Single positivity conditions for spinless fermions on a graph of five sites and six bonds

The c are fermion operators, and n = c†c. There are N particles. Enclose the lowest eigenvalue E₀ of
  H = 4n₁n₂ + 3n₁n₃ + 4n₂n₃ + 3n₂n₄ + 4n₃n₄ + 3n₄n₅ − (c†₁c₂ − c†₁c₃ − c†₂c₃ − c†₂c₄ + c†₃c₄ + c†₄c₅ + h.c.); N = 2

Bounds are rounded outwards (lower ones down, upper ones up). Percentages come from the rounded numbers as printed.

H is unchanged by complex conjugation. Average the ground state over the group that this generates, and write ≃ between operators that then have equal means. Then H ≃ −2c†₁c₂ + 2c†₁c₃ + 2c†₂c₃ + 2c†₂c₄ − 2c†₃c₄ − 2c†₄c₅ + 4n₁n₂ + 3n₁n₃ + 4n₂n₃ + 3n₂n₄ + 4n₃n₄ + 3n₄n₅. The aim is to write this as a constant plus positive multiples of operators P with ⟨P⟩ ≥ 0. Below, |A|² is A†A. The standard conditions D, Q and G are A†A for A made of cc, c†c† and c†c, while T1 and T2 are A†A + AA† for ccc and c†cc.

With inequalities on single sites and bonds, the operators are
  P₁ = 2 − Σn (mean 0)
  P₂ = n₁n₂ (D)
  P₃ = |n₁(1 − n₂) − c†₁c₂|² = n₁ + n₂ − 2n₁n₂ − (c†₁c₂ + h.c.) ≃ n₁ + n₂ − 2c†₁c₂ − 2n₁n₂
  P₄ = n₁n₃ (D)
  P₅ = |n₁(1 − n₃) + c†₁c₃|² = n₁ + n₃ − 2n₁n₃ + (c†₁c₃ + h.c.) ≃ n₁ + n₃ + 2c†₁c₃ − 2n₁n₃
  P₆ = n₂n₃ (D)
  P₇ = (1 − n₂)(1 − n₃) = 1 − n₂ − n₃ + n₂n₃ (Q)
  P₈ = |n₂(1 − n₃) + c†₂c₃|² = n₂ + n₃ − 2n₂n₃ + (c†₂c₃ + h.c.) ≃ n₂ + n₃ + 2c†₂c₃ − 2n₂n₃
  P₉ = n₂n₄ (D)
  P₁₀ = (1 − n₂)(1 − n₄) = 1 − n₂ − n₄ + n₂n₄ (Q)
  P₁₁ = |n₂(1 − n₄) + c†₂c₄|² = n₂ + n₄ − 2n₂n₄ + (c†₂c₄ + h.c.) ≃ n₂ + n₄ + 2c†₂c₄ − 2n₂n₄
  P₁₂ = n₃n₄ (D)
  P₁₃ = (1 − n₃)(1 − n₄) = 1 − n₃ − n₄ + n₃n₄ (Q)
  P₁₄ = |n₃(1 − n₄) − c†₃c₄|² = n₃ + n₄ − 2n₃n₄ − (c†₃c₄ + h.c.) ≃ n₃ + n₄ − 2c†₃c₄ − 2n₃n₄
  P₁₅ = n₄n₅ (D)
  P₁₆ = |n₄(1 − n₅) − 2c†₄c₅|² = n₄ + 4n₅ − 5n₄n₅ − (2c†₄c₅ + h.c.) ≃ n₄ + 4n₅ − 4c†₄c₅ − 5n₄n₅
Then 4H ≃ 8P₁ + 24P₂ + 4P₃ + 20P₄ + 4P₅ + 21P₆ + 3P₇ + 4P₈ + 19P₉ + P₁₀ + 4P₁₁ + 23P₁₂ + P₁₃ + 4P₁₄ + 22P₁₅ + 2P₁₆ − 21, so E₀ ≥ −21/4 = −5.25.

Allowing triangles too, the new operators are
  P₁₇ = (1 − n₄)(1 − n₅) = 1 − n₄ − n₅ + n₄n₅ (Q)
  P₁₈ = |n₄(1 − n₅) − c†₄c₅|² = n₄ + n₅ − 2n₄n₅ − (c†₄c₅ + h.c.) ≃ n₄ + n₅ − 2c†₄c₅ − 2n₄n₅
  P₁₉ = |c†₁ + c†₂ − c†₃|² = 3 − n₁ − n₂ − n₃ − (c†₁c₂ − c†₁c₃ − c†₂c₃ + h.c.) ≃ 3 − n₁ − n₂ − n₃ − 2c†₁c₂ + 2c†₁c₃ + 2c†₂c₃
  P₂₀ = |2c₁ − c₂ + 2c₃|² = 4n₁ + n₂ + 4n₃ − (2c†₁c₂ − 4c†₁c₃ + 2c†₂c₃ + h.c.) ≃ 4n₁ + n₂ + 4n₃ − 4c†₁c₂ + 8c†₁c₃ − 4c†₂c₃
  P₂₁ = |2c₁ − 2c₂ + c₃|² = 4n₁ + 4n₂ + n₃ − (4c†₁c₂ − 2c†₁c₃ + 2c†₂c₃ + h.c.) ≃ 4n₁ + 4n₂ + n₃ − 8c†₁c₂ + 4c†₁c₃ − 4c†₂c₃
  P₂₂ = |c†₂ − c†₃ − c†₄|² = 3 − n₂ − n₃ − n₄ + (c†₂c₃ + c†₂c₄ − c†₃c₄ + h.c.) ≃ 3 − n₂ − n₃ − n₄ + 2c†₂c₃ + 2c†₂c₄ − 2c†₃c₄
  P₂₃ = |c₂ − 2c₃ + 2c₄|² = n₂ + 4n₃ + 4n₄ − (2c†₂c₃ − 2c†₂c₄ + 4c†₃c₄ + h.c.) ≃ n₂ + 4n₃ + 4n₄ − 4c†₂c₃ + 4c†₂c₄ − 8c†₃c₄
  P₂₄ = |2c₂ − c₃ + 2c₄|² = 4n₂ + n₃ + 4n₄ − (2c†₂c₃ − 4c†₂c₄ + 2c†₃c₄ + h.c.) ≃ 4n₂ + n₃ + 4n₄ − 4c†₂c₃ + 8c†₂c₄ − 4c†₃c₄
Then 14H ≃ 56P₂ + 42P₄ + 68P₆ + 6P₈ + 42P₉ + 56P₁₂ + 56P₁₅ + 14P₁₇ + 14P₁₈ + 8P₁₉ + P₂₀ + P₂₁ + 8P₂₂ + P₂₃ + P₂₄ − 62, so E₀ ≥ −31/7 ≥ −4.4286.

For an upper bound, take the state (unnormalized; a ket lists its sites' occupations, and its own creation operators stand in the order of those sites):
  |11000⟩ − |10100⟩ − 4|10010⟩ − 6|10001⟩ − 2|01010⟩ − 6|01001⟩ + 2|00110⟩ + 6|00101⟩ + 2|00011⟩ on sites 1, 2, 3, 4 and 5, with ⟨c†₁c₂⟩ = 22/69, ⟨c†₁c₃⟩ = −22/69, ⟨c†₂c₃⟩ = −41/138, ⟨c†₂c₄⟩ = −8/69, ⟨c†₃c₄⟩ = 8/69, ⟨c†₄c₅⟩ = 8/23, ⟨n₁n₂⟩ = ⟨n₁n₃⟩ = 1/138, ⟨n₂n₃⟩ = 0, ⟨n₂n₄⟩ = ⟨n₃n₄⟩ = ⟨n₄n₅⟩ = 2/69
This gives −2·(22/69) + 2·(−22/69) + 2·(−41/138) + 2·(−8/69) − 2·(8/69) − 2·(8/23) = −209/69 from the hopping and 7·(1/138) + 10·(2/69) = 47/138 from the interaction. So ⟨H⟩ = −371/138 ≤ −2.6884.

Hence −4.4286 ≤ E₀ ≤ −2.6884, a gap of 57% of the energy that the trial state gains by hopping (3.029). Numerically (uncertified) E₀ ≈ −2.6973, so the lower bound has over 99% of the slack.